Testing a bound from the variance for a sech-type well on the line

(a) A particle on the line has H = −d²/dx² + V with V = −4 sech⁴x (ħ²/2m = 1). E₀ is its lowest energy. The ground state has no node, so work among even states. Put y = sech²x ∈ (0, 1], so that y′ = −2y tanh x, tanh²x = 1 − y and V = −4y². The state ψ = φ = sech²x has mean energy η and variance σ². Let C = η − σ. Prove or refute the claim E₀ ≥ C.
(b) A particle on the line has H = −d²/dx² + V with V = −8 sech⁴x (ħ²/2m = 1). Put y = sech²x ∈ (0, 1], so that y′ = −2y tanh x, tanh²x = 1 − y and V = −8y². The state ψ = φ = sech³x has mean energy η and variance σ². The rest is as in (a).
(c) A particle on the line has H = −d²/dx² + V with V = −12 sech⁴x (ħ²/2m = 1). Put y = sech²x ∈ (0, 1], so that y′ = −2y tanh x, tanh²x = 1 − y and V = −12y². The state ψ = φ = sech⁴x has mean energy η and variance σ². The rest is as in (a).

Bounds are rounded outwards (lower ones down, upper ones up), energy variances are rounded up, and in the proof C is rounded towards E₀. Gaps and percentages come from the rounded numbers as printed.

(a) For ψ = φ = sech²x, (H + 4)ψ = (6y − 4y²)φ. Averaging over the normalized φ², ⟨yⁿ⁺¹⟩/⟨yⁿ⟩ = 2(n + 2)/(2n + 5), so ⟨y⟩ = 4/5, ⟨y²⟩ = 24/35, ⟨y³⟩ = 64/105 and ⟨y⁴⟩ = 128/231. Then
  (ψ, (H + 4)ψ) = ⟨6y − 4y²⟩ = 24/5 − 96/35 = 72/35
  ‖(H + 4)ψ‖² = ⟨36y² − 48y³ + 16y⁴⟩ = 864/35 − 1024/35 + 2048/231 = 992/231
so η = −4 + 72/35 = −68/35 and σ² = 992/231 − (72/35)² < 0.0626. Exactly, σ² = 2528/40425, so C = −68/35 − √(2528/40425) < −2.192. Some point of the spectrum lies within σ of η, but it need not be the lowest.

For real W(x), integrating ‖ψ′ + Wψ‖² by parts gives H = A†A + U, with A = d/dx + W and U = V + W′ − W². As A†A ≥ 0, E₀ ≥ inf U, and a number lies under U if the difference can be written with no negative term. With W = (a + by) tanh x, U = −a² + (a² − 2ab + a − 2b)y + (2ab − b² + 3b − 4)y² + b²y³, and inf U is largest near a = 1.40 and b = 0.639. For W = (11/8 + 11y/16) tanh x,
  W′ = 33y²/16 and W² = 121/64 − 363y²/256 − 121y³/256
  U = −121/64 − 133y²/256 + 121y³/256
  U + 2 = 7/64 − 133y²/256 + 121y³/256 = (y − 3/4)²(97/512 + 121y/256) + 23/8192 + 75y/4096 ≥ 0
so E₀ ≥ −2. That exceeds C, so the claim is true here. From above, E₀ ≤ η.

So −2.000 ≤ E₀ ≤ −1.942, a gap of 3.0% of the binding energy. Numerically (uncertified) E₀ ≈ −1.9573. On the same scale the lower bound misses it by 2.2%, and the upper by 0.78%. C ≈ −2.1929 lies below the numerical E₀ by 12% of that scale.

(b) For ψ = φ = sech³x, (H + 9)ψ = (12y − 8y²)φ. Averaging over the normalized φ², ⟨yⁿ⁺¹⟩/⟨yⁿ⟩ = 2(n + 3)/(2n + 7), so ⟨y⟩ = 6/7, ⟨y²⟩ = 16/21, ⟨y³⟩ = 160/231 and ⟨y⁴⟩ = 640/1001. Then
  (ψ, (H + 9)ψ) = ⟨12y − 8y²⟩ = 72/7 − 128/21 = 88/21
  ‖(H + 9)ψ‖² = ⟨144y² − 192y³ + 64y⁴⟩ = 768/7 − 10240/77 + 40960/1001 = 17664/1001
so η = −9 + 88/21 = −101/21 and σ² = 17664/1001 − (88/21)² < 0.0863. Exactly, σ² = 5440/63063, so C = −101/21 − √(5440/63063) < −5.103.

With W = (a + by) tanh x, U = −a² + (a² − 2ab + a − 2b)y + (2ab − b² + 3b − 8)y² + b²y³, and inf U is largest near a = 2.20 and b = 0.980. For W = (11/5 + y) tanh x,
  W′ = y/5 + 3y² and W² = 121/25 − 11y/25 − 17y²/5 − y³
  U = −121/25 + 16y/25 − 8y²/5 + y³
  U + 121/25 = 16y/25 − 8y²/5 + y³ = y(y − 4/5)² ≥ 0
so E₀ ≥ −121/25 = −4.84. That exceeds C, so the claim is true here. From above, E₀ ≤ η.

So −4.840 ≤ E₀ ≤ −4.809, a gap of 0.97% of the zero-point energy (3.18). Numerically (uncertified) E₀ ≈ −4.8172. On the same scale the lower bound misses it by 0.72%, and the upper by 0.26%. C ≈ −5.1032 lies below the numerical E₀ by 9.0% of that scale.

(c) For ψ = φ = sech⁴x, (H + 16)ψ = (20y − 12y²)φ. Averaging over the normalized φ², ⟨yⁿ⁺¹⟩/⟨yⁿ⟩ = 2(n + 4)/(2n + 9), so ⟨y⟩ = 8/9, ⟨y²⟩ = 80/99, ⟨y³⟩ = 320/429 and ⟨y⁴⟩ = 896/1287. Then
  (ψ, (H + 16)ψ) = ⟨20y − 12y²⟩ = 160/9 − 320/33 = 800/99
  ‖(H + 16)ψ‖² = ⟨400y² − 480y³ + 144y⁴⟩ = 32000/99 − 51200/143 + 14336/143 = 84224/1287
so η = −16 + 800/99 = −784/99 and σ² = 84224/1287 − (800/99)² < 0.143. Exactly, σ² = 18176/127413, so C = −784/99 − √(18176/127413) < −8.296.

With W = (a + by) tanh x, U = −a² + (a² − 2ab + a − 2b)y + (2ab − b² + 3b − 12)y² + b²y³, and inf U is largest near a = 2.82 and b = 1.24. For W = (45/16 + 5y/4) tanh x,
  W′ = 5y/16 + 15y²/4 and W² = 2025/256 − 225y/256 − 175y²/32 − 25y³/16
  U = −2025/256 + 305y/256 − 89y²/32 + 25y³/16
  U + 199/25 = 319/6400 + 305y/256 − 89y²/32 + 25y³/16 = (25/16)y(y − 89/100)² + (319/6400 − 37y/800) ≥ 0
so E₀ ≥ −199/25 = −7.96. That exceeds C, so the claim is true here. From above, E₀ ≤ η.

So −7.960 ≤ E₀ ≤ −7.919, a gap of 1.0% of the zero-point energy (4.07). Numerically (uncertified) E₀ ≈ −7.9310. On the same scale the lower bound misses it by 0.71%, and the upper by 0.29%. C ≈ −8.2969 lies below the numerical E₀ by 9.0% of that scale.